A Delsarte–Yudin test of an eigenspace embedding of the Brouwer–Haemers graph as a ground state of 1/r⁶ on S⁵⁹

N = 81 classical particles lie on the unit sphere in ℝ⁶⁰, and r is the chord between two. The energy E sums 1/r⁶ over all 3240 pairs, and E₀ is its minimum. The candidate is the vertices of the Brouwer–Haemers graph, which is distance-regular with intersection array {20, 18; 1, 6}, projected on the eigenspace 2 of its adjacency matrix and normalized.

Bounds are rounded outwards (lower ones down, upper ones up). Unlike other decimals, differences from a bound (also as percentages) use its printed value.

A vertex has 20, 60 others at graph distances 1, 2. The eigenvalue equation for the inner products t_i at distance i reads 20t₁ = 2, 1 + t₁ + 18t₂ = 2t₁, so they are 1/10, −1/20. Their squares sum to 27/20 over all vertices, which confirms the dimension 81/(27/20) = 60.

With t = x·y = 1 − r²/2, a pair has f(t) = 1/(2 − 2t)³. The zonal polynomials of S⁵⁹ are P₁ = t, P₂ = (60t² − 1)/59, P₃ = (62t³ − 3t)/59, … Decimals are calculated from unrounded values, and then rounded.
t | partners n | f | P₂ | P₃
−1/20 | 60 | 1000/9261 | −17/1180 | 569/236000
1/10 | 20 | 125/729 | −2/295 | −119/29500
So E/N = ½ Σ n f = 1238750/250047. The candidate's structure factors S_k = 1 + Σ n P_k are S₁ = 0, S₂ = 0, S₃ = 2511/2360, so it's a 2-design. Any configuration's S_k are sums of squares, and for h = Σ c_k P_k,
2E/N = 81c₀ − h(1) + Σ n (f − h) + Σ_(k≥1) c_k S_k.
A bound needs h ≤ f and c₁, c₂, … ≥ 0.

Interpolating f at its own −1/20, −1/20, 1/10, 1/10 gives Newton coefficients 1000/9261, 20000/64827, 0.764936, 1.49178, and h = 0.137694 + 0.446002 P₁ + 0.752187 P₂ + 1.4196 P₃. It proves E₀/N ≥ 4.1988, and misses the candidate by (c₃S₃)/2 ≈ 0.755.

In an ideal 2-design, the 80 partners would have Σt = −1, Σt² = 7/20. Radau quadrature puts them at −1 and the root of 1580t + 13, that is at −1, −0.0082, with weights 0.34, 79.66. Let h touch f nearby. The divided differences of f at −1, 0, 0 are
order 0: 1/64, 1/8, 1/8
order 1: 7/64, 3/8
order 2: 17/64
Newton's products expand as
t + 1 = 1 + P₁
(t + 1)t = 1/60 + P₁ + (59/60) P₂
So h = 497/3840 + (3/8) P₁ + (1003/3840) P₂. The slack f − h = (1/64)(t + 1)t²(31 − 44t + 17t²)/(1 − t)³ is nonnegative on [−1, 1). Hence E₀/N ≥ (81c₀ − h(1))/2 = (81 × 497/3840 − 49/64)/2, and
4.8589 ≤ E₀/N ≤ 4.9541.

These bounds differ by 0.0952, which is 15% of the 0.617 saved over random positions. Of the slack, 33.6% comes from t = −1/20 and 66.4% from t = 1/10.

Lower degrees give 4.81 (degree 1, contacts at −0.013).